Bounding H² instead of H: eight Majorana fermions with four couplings

The γᵢ are Hermitian, with γᵢγⱼ + γⱼγᵢ = 2δᵢⱼ, and act on 16 states, of both fermion parities. A string is a Hermitian product such as iγ₁γ₂, and squares to 1. Enclose the lowest eigenvalue E₀ of
  (a) H = −2γ₁γ₂γ₃γ₇ + 4γ₁γ₅γ₇γ₈ + γ₂γ₄γ₆γ₈ + γ₃γ₆γ₇γ₈
  (b) H = 2γ₁γ₂γ₃γ₇ − 3γ₁γ₅γ₇γ₈ − γ₂γ₄γ₆γ₈ + 3γ₃γ₆γ₇γ₈

Bounds, including intermediate ones, are rounded outwards (lower ones down, upper ones up). Percentages come from the rounded numbers as printed.

(a) A sum Σ aP of mutually anticommuting strings squares to Σ a², so it is at least −√(Σ a²). Splitting the terms into such groups,
  γ₂γ₄γ₆γ₈ + 4γ₁γ₅γ₇γ₈ ≥ −√(1 + 16) = −√17
  −2γ₁γ₂γ₃γ₇ + γ₃γ₆γ₇γ₈ ≥ −3 (term by term)
and E₀ ≥ −3 − √17 ≥ −7.1232.

In H², only commuting pairs leave cross terms:
  2(−2γ₁γ₂γ₃γ₇)(4γ₁γ₅γ₇γ₈) = −16γ₂γ₃γ₅γ₈
  2(−2γ₁γ₂γ₃γ₇)(γ₃γ₆γ₇γ₈) = −4γ₁γ₂γ₆γ₈
  2(4γ₁γ₅γ₇γ₈)(γ₃γ₆γ₇γ₈) = 8γ₁γ₃γ₅γ₆
  2(γ₂γ₄γ₆γ₈)(γ₃γ₆γ₇γ₈) = −2γ₂γ₃γ₄γ₇
So H² = 22 − 16γ₂γ₃γ₅γ₈ − 4γ₁γ₂γ₆γ₈ + 8γ₁γ₃γ₅γ₆ − 2γ₂γ₃γ₄γ₇.

Grouping again,
  8γ₁γ₃γ₅γ₆ − 2γ₂γ₃γ₄γ₇ ≤ √(64 + 4) = 2√17
  −16γ₂γ₃γ₅γ₈ − 4γ₁γ₂γ₆γ₈ ≤ 20 (term by term)
Thus H² ≤ 42 + 2√17 and E₀ ≥ −7.0885.

For an upper bound, start from the uniform mixture with γ₁γ₂γ₃γ₇ = 1, γ₁γ₅γ₇γ₈ = γ₃γ₆γ₇γ₈ = −1. With c = cos θ and s = sin θ, U = exp(iθG/2) has U†PU = cP + i·sPG if P anticommutes with G. Apply U for
  G = iγ₁γ₂γ₄γ₅γ₆γ₇, c₁ = 40/41, s₁ = 9/41
Only products of the fixed strings have nonzero means in the starting state, so ⟨γ₁γ₂γ₃γ₇⟩ = c₁ = 40/41, ⟨γ₁γ₅γ₇γ₈⟩ = −c₁ = −40/41, ⟨γ₂γ₄γ₆γ₈⟩ = −s₁ = −9/41, ⟨γ₃γ₆γ₇γ₈⟩ = −1. This gives ⟨H⟩ = −2·(40/41) + 4·(−40/41) − 9/41 − 1 = −290/41 ≤ −7.0731.

Hence −7.0885 ≤ E₀ ≤ −7.0731, a gap of 0.22% of the trial energy's depth below the spectrum's mean (at 0). Numerically (uncertified) E₀ ≈ −7.0828, so the upper bound has 63% of the slack.

(b) Grouping the terms,
  −γ₂γ₄γ₆γ₈ − 3γ₁γ₅γ₇γ₈ ≥ −√(1 + 9) = −√10
  2γ₁γ₂γ₃γ₇ + 3γ₃γ₆γ₇γ₈ ≥ −5 (term by term)
and E₀ ≥ −5 − √10 ≥ −8.1623.

The cross terms are
  2(2γ₁γ₂γ₃γ₇)(−3γ₁γ₅γ₇γ₈) = −12γ₂γ₃γ₅γ₈
  2(2γ₁γ₂γ₃γ₇)(3γ₃γ₆γ₇γ₈) = 12γ₁γ₂γ₆γ₈
  2(−3γ₁γ₅γ₇γ₈)(3γ₃γ₆γ₇γ₈) = −18γ₁γ₃γ₅γ₆
  2(−γ₂γ₄γ₆γ₈)(3γ₃γ₆γ₇γ₈) = 6γ₂γ₃γ₄γ₇
So H² = 23 − 12γ₂γ₃γ₅γ₈ + 12γ₁γ₂γ₆γ₈ − 18γ₁γ₃γ₅γ₆ + 6γ₂γ₃γ₄γ₇.

Grouping again,
  −18γ₁γ₃γ₅γ₆ + 6γ₂γ₃γ₄γ₇ ≤ √(324 + 36) = 6√10
  −12γ₂γ₃γ₅γ₈ + 12γ₁γ₂γ₆γ₈ ≤ 24 (term by term)
Thus H² ≤ 47 + 6√10 and E₀ ≥ −8.1225.

Squaring once more helps. B = H² − 23 has B² = 648 − 288γ₁γ₃γ₅γ₆ + 432γ₁γ₂γ₆γ₈ − 144γ₄γ₅γ₇γ₈ − 432γ₂γ₃γ₅γ₈, where
  432γ₁γ₂γ₆γ₈ − 144γ₄γ₅γ₇γ₈ ≤ √(186624 + 20736) = 144√10
  −288γ₁γ₃γ₅γ₆ − 432γ₂γ₃γ₅γ₈ ≤ 720 (term by term)
so B ≤ 42.701 and E₀ ≥ −8.1057.

For an upper bound, start from the uniform mixture with γ₁γ₂γ₃γ₇ = γ₃γ₆γ₇γ₈ = −1, γ₁γ₅γ₇γ₈ = 1. Apply U for
  G = iγ₁γ₂γ₄γ₅γ₆γ₇, c₁ = 40/41, s₁ = 9/41
Then ⟨γ₁γ₂γ₃γ₇⟩ = −c₁ = −40/41, ⟨γ₁γ₅γ₇γ₈⟩ = c₁ = 40/41, ⟨γ₂γ₄γ₆γ₈⟩ = s₁ = 9/41, ⟨γ₃γ₆γ₇γ₈⟩ = −1. This gives ⟨H⟩ = 2·(−40/41) − 3·(40/41) − 9/41 + 3·(−1) = −332/41 ≤ −8.0975.

Hence −8.1057 ≤ E₀ ≤ −8.0975, a gap of 0.10% of the trial energy's depth below the spectrum's mean (at 0). Numerically E₀ ≈ −8.09902, so the lower bound has 81% of the slack.